Using the spin of an open shell in a 2-RDM bound: 5 electrons in 5 orbitals of the methyleneamidogen radical with the three bonds at C each 16° out of plane

The methyleneamidogen radical (CH₂N, SMILES C=[N]), with the three bonds at C each 16° out of plane. Its heavy atoms lie in the xy plane. Bond lengths in Å: C–N 1.21; C–H3 1.10. We keep 5 electrons in 5 localized ROHF/cc-pVDZ orbitals of the doublet, and freeze the other 10. Filled in the mean field: 1 = σ(C–H3), 2 = π(C–N). Half filled: 3 = pz(N). Empty: 4 = π*(C–N), 5 = σ*(C–H3).

H = Σ h_pq E_pq + ½ Σ (pq|rs)(E_pq E_rs − δ_qr E_ps), where E_pq = a_p†a_q + b_p†b_q, and a and b annihilate up and down electrons. Our bounds are for this finite model, defined by these rounded integrals, with h_pq = h_qp, (pq|rs) = (qp|rs) = (rs|pq) and all others zero. Repulsion integrals under 6 were replaced by their mean field. All energies are in millihartree.
h11 = −2469, h22 = −2208, h33 = −2022, h44 = −1918, h55 = −1569, h12 = −27, h13 = 61, h14 = −24, h15 = −199, h24 = −13, h25 = −8, h35 = −6, h45 = 66
(11|11) = 671, (11|22) = 389, (11|33) = 335, (11|44) = 413, (11|55) = 619, (22|22) = 507, (22|33) = 473, (22|44) = 516, (22|55) = 387, (33|33) = 624, (33|44) = 494, (33|55) = 333, (44|44) = 554, (44|55) = 412, (55|55) = 622
(12|12) = 19, (13|13) = 33, (14|14) = 24, (15|15) = 144, (23|23) = 17, (24|24) = 156, (25|25) = 14, (34|34) = 18, (35|35) = 26, (45|45) = 19
(11|12) = 9, (11|13) = 67, (11|14) = 16, (11|15) = 24, (11|24) = 89, (11|25) = −14, (11|35) = −38, (22|13) = −32, (22|15) = 72, (22|24) = −29, (22|25) = 12, (22|35) = 30, (33|13) = −65, (33|15) = 28, (33|24) = −125, (33|25) = 12, (33|35) = 60, (44|13) = −30, (44|15) = 85, (44|24) = −29, (44|25) = 9, (44|35) = 36, (44|45) = 6, (55|12) = 8, (55|13) = 58, (55|14) = 13, (55|15) = 12, (55|24) = 87, (55|25) = −11, (55|35) = −40
(12|14) = 19, (12|15) = −14, (12|24) = −8, (12|25) = 10, (12|45) = 14, (13|15) = −22, (13|24) = 37, (13|25) = −7, (13|35) = −24, (14|15) = −8, (14|25) = 12, (14|45) = 16, (15|24) = 41, (15|25) = 6, (15|35) = 31, (15|45) = 6, (23|34) = −16, (24|25) = −6, (24|35) = −31, (25|45) = 14

How cheaply can we narrow the window on the energy E of the lowest doublet, and how much comes from its spin alone? The variational 2-RDM (two-electron reduced density matrix) lower bound, or bootstrap, is a semidefinite program. Its unknowns are the one- and two-body moments (expectation values), and it minimizes ⟨H⟩ under conditions that the true state meets. The moments that it finds, the minimizer, need not be those of any state. They can be taken real, and averaged over spin rotations. For an open shell, averaging over rotations makes the program smaller but the bound weaker. We start with the sum rules ⟨N⟩ = 5, ⟨E_pq N⟩ = 5⟨E_pq⟩ and ⟨S²⟩ = ¾, and with ⟨O†O⟩ ≥ 0 for every O that removes two electrons (the P condition), adds two (Q) or moves one (G). Our plan from the start is to take the state with Sz = S in place of the average over rotations. In the first step we compare that with some cheap conditions, and then we set a target for the gap. At each later step we try further conditions, going on to larger ones, up to a limit, if none gains much. We shortlist them by their results, and from that list keep the cheapest that meets the target, or else the cheapest that gains at least three quarters as much as the best.

For orbital 1, say, α1 = a1†a1, β1 = b1†b1, α1′ = 1 − α1, n1 = E11, m1 = 2 − n1, S1 is its spin, and d1 projects on double occupation. A configuration lists the number of electrons in each orbital. The upper bound comes from a trial state, here the lowest doublet eigenvector, at −7168.43. Its main configurations, with their weights rounded down, are 22100 93.8%, 20120 3.6%, 21110 0.79%, 02102 0.64%, 11111 0.20%, 12101 0.18%. Numbers are computed in floating point unless they are called proved. Proved bounds are rounded outwards. Unproved energies and gains can be off by 1 in their last digit, as we round them so that they add up. Working uses the printed numbers, an expectation value given without working uses the unrounded moments, and a 0 may be a small number rounded.

Step 1. P, Q and G give −7178.52, which leaves a gap of 10.09. We show a few of the moments, rounded, in units of 10⁻⁴. We mostly pick ones that differ a lot from the trial state's, or that a test below depends on.
moment | meaning | trial state | minimizer
m1n5 | holes in σ(C–H3) times electrons in σ*(C–H3) | 337 | 499
m2n4 | holes in π(C–N) times electrons in π*(C–N) | 1616 | 1802
S1·S3 | spin correlation of σ(C–H3) and pz(N) | −13 | −43
S2·S3 | spin correlation of π(C–N) and pz(N) | −37 | 37
S2·S4 | spin correlation of π(C–N) and π*(C–N) | −5 | −58
E51² | a pair from σ(C–H3) to σ*(C–H3) | −1631 | −1897
E32E43 | electrons from π(C–N) to pz(N) and from pz(N) to π*(C–N) | 1261 | 1602
Against the trial state, the minimizer changes the terms of H that move no electrons by +10.6. Among the others, it saves most on moving a pair from σ(C–H3) to σ*(C–H3) (−3.8), then two electrons from σ(C–H3) and π(C–N) to pz(N) and π*(C–N) (−3.8), then two electrons from π(C–N) and pz(N) to π*(C–N) and σ*(C–H3) (−3.7).

To find the numbered tests, we scan thousands of simple inequalities and equations at the minimizer, and pick a few that it breaks, favouring short ones with a large estimated gain.

Erdahl's T2 condition is ⟨O†O + OO†⟩ ≥ 0 for any sum O of products of a creator followed by two annihilators. The three-body terms cancel.
(1) This tests the amplitude for moving an electron from π(C–N) to π*(C–N) with the T2 operators u = a3†a2a4, v = b3†a2b2 and w = b3†a4b4, writing (u,v) for ⟨u†v + vu†⟩.
(u,u) = ⟨α2α3′α4 + α2′α3α4′⟩ = ⟨α4 + α2′α3 − α2′α4 − α3α4⟩ = 485 + 227 − 470 − 244 = −2, which is already impossible
(v,v) = ⟨α2β2β3′ + α2′β2′β3⟩ = ⟨1 − α2′ − β2′ − β3 + α2′β2′ + α2′β3 + β2′β3⟩ = 10000 − 483 − 483 − 5000 + 416 + 252 + 227 = 4929
(w,w) = ⟨β3′α4β4 + β3α4′β4′⟩ = ⟨β3 − β3α4 − β3β4 + α4β4⟩ = 5000 − 234 − 244 + 429 = 4951
(u,v) = ⟨a4†b3†b2a3⟩ = 547
(u,w) = ⟨−a3†b4†b3a2⟩ = −547
(v,w) = ⟨a4†b4†b2a2⟩ = −1909
For O = 13u − v + w, (O,O) = 169(−2) + 4929 + 4951 − 26(547) + 26(−547) − 2(−1909) = −15084, which is impossible. The trial state gives 1861.

(2) X = α3 + α5 − α1′ takes integer values, so X(X − 1) ≥ 0.
⟨½X(X − 1)⟩ = ⟨α1′ − α1′α3 − α1′α5 + α3α5⟩ = 143 − 88 − 127 + 54 = −18, which is impossible. The trial state gives 7.

T1 is like T2, but for products of three annihilators. Three sets in braces give the orbitals for each of O's three factors. Doublet or quartet limits O to that spin. We can ask that a few orbitals have a positive reduced density matrix, with only the electron numbers and spins that the other orbitals can complete. Its higher moments are new unknowns, shared with any other condition on those orbitals.
A condition's cost is its number of Lagrange multipliers: one for an equation or inequality, and r(r + 1)/2 for each spin block with r rows, which makes 1000 for P, Q and G. Its least eigenvalue is that of its matrix at the current minimizer, in the moments' units, with a row for each distinct product of operators. Its gain is the rise in the bound when we add it and solve again. A density matrix has a row for each allowed state. Higher moments are chosen to make the least eigenvalue as large as possible, even where kept conditions share them.
Instead of averaging over rotations, we can take the member |ψ⟩ of the multiplet with Sz = S. Its up and down moments are then separate unknowns, the sum rules say that N↑ − 3, N↓ − 2 and S₊ = Σ a_p†b_p annihilate it, and each block has one change in Sz instead of one spin.
To search for good orbitals for a type of condition, we estimate the gains of many choices, solve with up to three of the most promising, and list the best. Other candidates may just take the orbitals of a numbered test. In all we solve with 8 conditions, and list 7.
condition | cost | least eigenvalue | gain
(1) with any coefficients | 6 | −88 | 1.46
(2) for every choice of orbitals | 10 | – | 0.25
quartet T1 | 55 | −40 | 2.31
density matrix of {1,3,5} | 103 | −3.2 | 1.93
quartet T2 on {2,3,4}†{1,2,5}{2,4,5} | 171 | −61 | 1.74
T1 on {2,4}{1,2,3}{1,3,4} | 181 | −158 | 3.39
P, Q and G for Sz = S | 2795 | – | 7.08
Taking Sz = S gains most in this table, but we put a low cap on the others' cost. Adding all of T1 instead would gain 8.81 at a cost of 875. As planned, we take Sz = S from now on, and the gap falls to 3.01. We set a target of 0.7.

Step 2.
moment | meaning | trial state | minimizer
d4 | π*(C–N) doubly occupied | 371 | 386
m1m2 | holes in σ(C–H3) times holes in π(C–N) | 57 | 148
m2n4 | holes in π(C–N) times electrons in π*(C–N) | 1616 | 1686
α2 − β2 | spin density of π(C–N) | 59 | 80
α3 − β3 | spin density of pz(N) | 9817 | 9767

The negative eigenvalues of the whole T1 matrix, over spin orbitals, add up to −502 in those units, with most weight on products of the orbitals 145 (16%), 125 (12%), 245 (6%) and 234 (6%). Those of T2 add up to −2451, led by 2†15 (5%), 3†15 (4%), 4†15 (4%) and 4†24 (4%).

(3) In a doublet, the spins of π(C–N) and π*(C–N) are correlated equally along every axis, since 3 S2z S4z − S2·S4 has spin 2, which can't couple ½ to ½.
⟨3 S2z S4z − S2·S4⟩ = ⟨−½ α2′α4 + ½ β2′α4 + ½ α2′β4 + a2†b4†b2a4 − ½ β2′β4⟩ = −½(423) + ½(450) + ½(387) + 2 − ½(426) = −4, which is impossible.

(4) This tests the amplitude for moving two electrons from π(C–N) and π*(C–N) to σ(C–H3) and σ*(C–H3) with the T1 operators u = a2b2b4, v = a1b2b5 and w = b1b2a5.
(u,u) = ⟨α2β2β4 + α2′β2′β4′⟩ = ⟨β4 + α2′β2′ − α2′β4 − β2′β4⟩ = 428 + 385 − 387 − 426 = 0
(v,v) = ⟨α1β2β5 + α1′β2′β5′⟩ = ⟨β5 + α1′β2′ − α1′β5 − β2′β5⟩ = 105 + 45 − 85 − 39 = 26
(w,w) = ⟨β1β2α5 + β1′β2′α5′⟩ = ⟨α5 + β1′β2′ − β1′α5 − β2′α5⟩ = 141 + 50 − 117 − 60 = 14
(u,v) = ⟨a1†b5†b4a2⟩ = −12
(u,w) = ⟨−a5†b1†b4a2⟩ = 8
(v,w) = ⟨−a1†b5†b1a5⟩ = −1
For O = 2u + v − w, (O,O) = 4(0) + 26 + 14 + 4(−12) − 4(8) − 2(−1) = −38, which is impossible. The trial state gives 35. Mixing in 38/73 ≈ 52% of the trial state would repair it, so alone it can close at most that much of the gap.

(5) This tests the amplitude for moving an electron from π(C–N) to π*(C–N) with the T2 operators u = a4†b2b4, v = a5†b1b4 and w = a3†b3b4.
(u,u) = ⟨β2α4′β4 + β2′α4β4′⟩ = ⟨β4 + β2′α4 − β2′β4 − α4β4⟩ = 428 + 450 − 426 − 386 = 66
(v,v) = ⟨β1β4α5′ + β1′β4′α5⟩ = ⟨β4 − β1′β4 + β1′α5 − β4α5⟩ = 428 − 34 + 117 − 42 = 469
(w,w) = ⟨α3′β3β4 + α3β3′β4′⟩ = ⟨α3 − α3β3 − α3β4 + β3β4⟩ = 9886 − 20 − 417 + 16 = 9465
(u,v) = ⟨−a5†b2†b1a4⟩ = 98
(u,w) = ⟨−a4†b3†b2a3⟩ = −819
(v,w) = ⟨−a5†b3†b1a3⟩ = −432
For O = 13u − 2v + w, (O,O) = 169(66) + 4(469) + 9465 − 52(98) + 26(−819) − 4(−432) = −2167, which is impossible. The trial state gives 1361. So alone it can close at most 2167/3528 ≈ 61% of the gap.

Braces limit O to some orbitals. Spin-resolved P, Q and G count only the part of O|ψ⟩ whose spin equals its Sz = M ≥ 0. With O′ = [S₊, O] and O″ = [S₊, O′], its squared norm is ⟨O†O⟩ − ⟨O′†O′⟩/(2M + 2) + ⟨O″†O″⟩/(2(2M + 2)(2M + 3)). The quadrupole sum rules say that all two-body operators of spin 2 have zero expectation in a doublet.
We solve with 22 conditions, and list 12. From a long list like this one we also drop some at random, but never the best of all.
condition | cost | least eigenvalue | gain
(5) alone | 1 | – | 0.04
(4) alone | 1 | – | 0.04
(5) with any coefficients | 6 | −13 | 0.05
quadrupole sum rules | 55 | – | 0.18
(4) for every choice of orbitals | 60 | – | 0.04
density matrix of {1,3,5} | 205 | – | 0.40
spin-resolved Q | 380 | −4.6 | 0.06
spin-resolved P | 380 | −5.2 | 0.11
T2 on {2,4}†{1,5}{1,3,5} | 548 | −24 | 0.46
density matrices of {1,2,4}, {1,3,5} and {2,4,5} | 615 | – | 0.81
T1 on {1,2,4,5} | 620 | −24 | 0.94
spin-resolved G | 1600 | −15 | 0.34
We keep the density matrices of {1,2,4}, {1,3,5} and {2,4,5}, and the gap falls to 2.20.

Step 3. The unit is now 10⁻⁵.
moment | meaning | trial state | minimizer
m1n4 | holes in σ(C–H3) times electrons in π*(C–N) | 702 | 1498
n4n5 | electrons in π*(C–N) times electrons in σ*(C–H3) | 549 | 1349
α3 − β3 | spin density of pz(N) | 98166 | 97745
α4 − β4 | spin density of π*(C–N) | 549 | 693
E41E52 | electrons from σ(C–H3) to π*(C–N) and from π(C–N) to σ*(C–H3) | −2039 | −3684

The negative eigenvalues of T1 add up to −3854, led by 125 (16%), 145 (15%), 234 (8%) and 124 (8%). Those of T2 add up to −17598, led by 4†15 (5%), 2†15 (5%), 4†24 (4%) and 5†45 (4%).

(6) This tests the amplitude for moving two electrons from σ(C–H3) and π*(C–N) to π(C–N) and σ*(C–H3) with the T1 operators u = a1b2b4, v = a1b1b5, w = a2b2b5 and x = a1b1b4.
(u,u) = ⟨α1β2β4 + α1′β2′β4′⟩ = ⟨β4 + α1′β2′ − α1′β4 − β2′β4⟩ = 116
(v,v) = ⟨α1β1β5 + α1′β1′β5′⟩ = ⟨β5 + α1′β1′ − α1′β5 − β1′β5⟩ = 91
(w,w) = ⟨α2β2β5 + α2′β2′β5′⟩ = ⟨β5 + α2′β2′ − α2′β5 − β2′β5⟩ = 4321
(x,x) = ⟨α1β1β4 + α1′β1′β4′⟩ = ⟨β4 + α1′β1′ − α1′β4 − β1′β4⟩ = 4441
(u,v) = ⟨b1†b5†b4b2⟩ = −18
(u,w) = ⟨a2†b5†b4a1⟩ = −645
(u,x) = ⟨−b2†b1α1′ + b2†b1β4⟩ = 169
(v,w) = ⟨a2†b2†b1a1⟩ = 449
(v,x) = ⟨b5†b4 − b5†b4α1′ − b5†b4β1′⟩ = −327
(w,x) = 0
For O = 9u − 8v + 2w − x, (O,O) = 81(116) + 64(91) + 4(4321) + 4441 − 144(−18) + 36(−645) − 18(169) − 32(449) + 16(−327) − 4(0) = −6325, which is impossible. The trial state gives 5717. So alone it can close at most 6325/12042 ≈ 53% of the gap.

(7) In a doublet, the spins of pz(N) and σ*(C–H3) are correlated equally along every axis, since 3 S3z S5z − S3·S5 has spin 2, which can't couple ½ to ½.
⟨3 S3z S5z − S3·S5⟩ = ⟨½ α3α5 − ½ β3α5 − ½ α3β5 + a3†b5†b3a5 + ½ β3β5⟩ = ½(915) − ½(338) − ½(891) + 88 + ½(86) = −26, which is impossible.

T2′ extends T2 by letting each of its two squares add its own single annihilators, on any of the same orbitals, to O.
We solve with 15 conditions, and list 12.
condition | cost | least eigenvalue | gain
(6) alone | 1 | – | 0.04
quadrupole sum rules | 55 | – | 0.19
T2 on {1,2} | 116 | 210 | 0.00
T1 on {1,2}{1,2}{4,5} | 116 | −67 | 0.10
density matrix of {1,2,5} | 205 | – | 0.39
spin-resolved P | 380 | −38 | 0.03
spin-resolved Q | 380 | −75 | 0.05
T1 on {4,5}{1,2,4}{1,2,5} | 526 | −215 | 0.57
T2′ on {1,5}†{2}{1,2,4} | 526 | −42 | 0.02
T2 on {1,5}†{2,4}{2,4,5} | 548 | −112 | 0.07
T1 on {1,2,4,5} | 620 | −234 | 0.63
spin-resolved G | 1600 | −131 | 0.21
We keep T1 on {4,5}{1,2,4}{1,2,5}, and the gap falls to 1.63.

Step 4. The unit is now 10⁻⁴.
moment | meaning | trial state | minimizer
m1m2 | holes in σ(C–H3) times holes in π(C–N) | 57 | 108
n4n5 | electrons in π*(C–N) times electrons in σ*(C–H3) | 55 | 105
α3 − β3 | spin density of pz(N) | 9817 | 9783
α4 − β4 | spin density of π*(C–N) | 55 | 67
E41E52 | electrons from σ(C–H3) to π*(C–N) and from π(C–N) to σ*(C–H3) | −204 | −341
Against the trial state, the minimizer changes the terms of H that move no electrons by +2.87. Among the others, it saves most on moving two electrons from σ(C–H3) and π(C–N) to π*(C–N) and σ*(C–H3) (−0.77), then two electrons from σ(C–H3) and π(C–N) to pz(N) and π*(C–N) (−0.63), then two electrons from π(C–N) and pz(N) to π*(C–N) and σ*(C–H3) (−0.54).

The negative eigenvalues of T1 add up to −262, led by 125 (15%), 145 (15%), 234 (9%) and 245 (6%). Those of T2 add up to −1181, led by 4†15 (5%), 2†15 (4%), 4†24 (4%) and 2†24 (4%).

(8) In a doublet, the spins of σ(C–H3) and π*(C–N) are correlated equally along every axis, since S1·S4 − 3 S1z S4z has spin 2, which can't couple ½ to ½.
⟨S1·S4 − 3 S1z S4z⟩ = ⟨½ α1′α4 − ½ β1′α4 − ½ α1′β4 − a1†b4†b1a4 + ½ β1′β4⟩ = ½(25) − ½(46) − ½(22) − (−2) + ½(29) = −5, which is impossible.

We solve with 25 conditions, and list 12.
condition | cost | least eigenvalue | gain
quadrupole sum rules | 55 | – | 0.13
T2 on {1,2} | 116 | 18 | 0.00
spin-resolved P | 380 | −5.7 | 0.04
spin-resolved Q | 380 | −6.7 | 0.04
T2 on {2,4}†{1,3}{1,3,5} | 548 | −7.0 | 0.05
T1 on {1,3,4,5} | 620 | −7.0 | 0.24
T1 on {1,2,4,5} | 620 | −6.9 | 0.06
T2′ on {2,4}†{1,3,5}{1,3,5} | 1232 | −8.9 | 0.10
spin-resolved G | 1600 | −17 | 0.16
T2′ on {2,3,4} | 1896 | −2.7 | 0.00
all of T1 | 2660 | −18 | 1.33
T2 on {2,3,4}†{3,5}{1,3,4,5} | 2892 | −13 | 0.18
The last addition has cut the gain of T1 on {1,2,4,5} from 0.63 to 0.06. We keep all of T1, and the gap falls to 0.30.

That meets the target. All three spin-resolved conditions and the quadrupole sum rules, in place of our additions, would leave 2.39. Leaving out each addition in turn would lose 0.00, 0.00 and 1.33. So the density matrices of {1,2,4}, {1,3,5} and {2,4,5}, the costliest that the target can spare, could now be dropped, which would save 615 and leave a gap of 0.30. For comparison, P, Q and G for Sz = S would leave 0.01 with all of T2′ at a cost of 36960.

For the conditions that we kept, the Lagrange multipliers write H as a constant plus terms with nonnegative expectation values (a sum-of-squares certificate, too long to print). Rounding them and the trial state, checking in exact arithmetic and rounding the result outwards proves −7168.73 ≤ E ≤ −7168.42.
Evaluating the certificate in the trial state shows where the remaining gap is, rounded so as to add up: 0.01 in P, 0.01 in Q, 0.18 in G and 0.10 in all of T1. The other conditions have under 0.01 each.